C–H stretches of propargyl isothiocyanate with 2 quanta

In propargyl isothiocyanate (SMILES C#CCN=C=S), with the dihedral C–C–N–C near 180°, take 2 C–H bonds that share their C atom, namely those of the CH₂ group, and no other motion. With Δrᵢ a bond's extension and Morse parameters a = 1.99 Å⁻¹, let xᵢ = aᵢΔrᵢ ∈ ℝ, pᵢ = −i∂/∂xᵢ and yᵢ = 1 − exp(−xᵢ). Masses, angles and B3LYP/def2-SVP force constants, rounded, give in cm⁻¹

H = 71.8(p₁² + p₂²) − 3.14p₁p₂ + 32100(y₁² + y₂²) + 670y₁y₂.

With eigenvalues E₀ ≤ E₁ ≤ … counted by multiplicity, enclose the cluster E₃ to E₅, in which the bonds share 2 quanta. All claims are about this model, not about experiment.

Bounds, including derived ones and the highest Ritz value, are rounded outwards (lower ones down, upper ones up), and the fraction paid for each cross term is rounded up. Percentages come from the printed numbers.

Uncoupled, the Morse levels are 3036.300(v + ½) − 71.8(v + ½)². In products of those states the cluster's diagonal energies are 8644.1 for |20⟩, |02⟩; 8789.2 for |11⟩. Moving one quantum gives elements such as ⟨20|H|11⟩ = −21.9; for harmonic bonds 1 and 2 with a single quantum it would be −1.57·21.14 + 335/21.14 = −17.3, where 21.14 is √(32100/71.8). The eigenvalues of this block are the usual local-mode estimate, and are not bounds.

To count levels, pay for each cross term out of its two squares (2|ab| ≤ a² + b²). That leaves 0.978 of the pᵢ² terms and 0.989 of the yᵢ² terms, so H is at least a sum of Morse oscillators with levels 2986.155(v + ½) − 70.2204(v + ½)². It gives E₃ ≥ 8502, which is 134 too low. But it has just 6 states with at most 2 quanta, and the lowest of the others, |03⟩, proves E₆ ≥ 11066.8.

That is 2271 above the highest Ritz value in those 6 products, 8795.87, so Temple's inequality, with that Ritz vector's variance, gives E₅ ≥ 8792.17. For the other levels it would divide by spacings inside the cluster. Lehmann's method needs only the outer gap: if (H − λ)(H − 11066.8) is negative on a j-dimensional space, then E_(6−j) > λ. The table gives the distance between Lehmann's and Ritz's bounds before rounding, for three levels and for the widest in the cluster, which is also given relative to the cluster's spread of 159.

quanta in the basis | functions | E₀ | E₃ | E₅ | widest | widest/spread | time
≤ 2 | 6 | 0.027 | 2.7 | 3.7 | 3.7 | 2.3% | 20 ms
≤ 4 | 15 | 0.00023 | 0.47 | 0.43 | 0.47 | 0.30% | 20 ms
≤ 6 | 28 | 4.6×10⁻⁶ | 0.0095 | 0.0074 | 0.0095 | 0.0060% | 30 ms
≤ 8 | 45 | 2.4×10⁻⁷ | 0.00029 | 0.00024 | 0.00029 | 0.00018% | 40 ms

The best enclosures are 3000.38751 ≤ E₀ ≤ 3000.38752 and the following. The last column is the Ritz state's weight on products with all quanta in one bond, uncertified.

level | enclosure | block's eigenvalue | which is | weight
E₃ | [8635.85107, 8635.85137] | 8636.99 | too high | 0.96
E₄ | [8643.70062, 8643.70091] | 8644.83 | too high | 1.00
E₅ | [8794.37135, 8794.37160] | 8795.50 | too high | 0.04

The same calculation encloses the lower clusters. The lowest 2 levels of a cluster span [32.272, 32.273] with 1 quantum and [7.8492, 7.8499] with 2. So for these C–H bonds the span provably shrinks from 1 to 2 quanta.

Gaps and ratios use the printed bounds unless stated. Intermediate decimals and uncertified values are each rounded from full precision.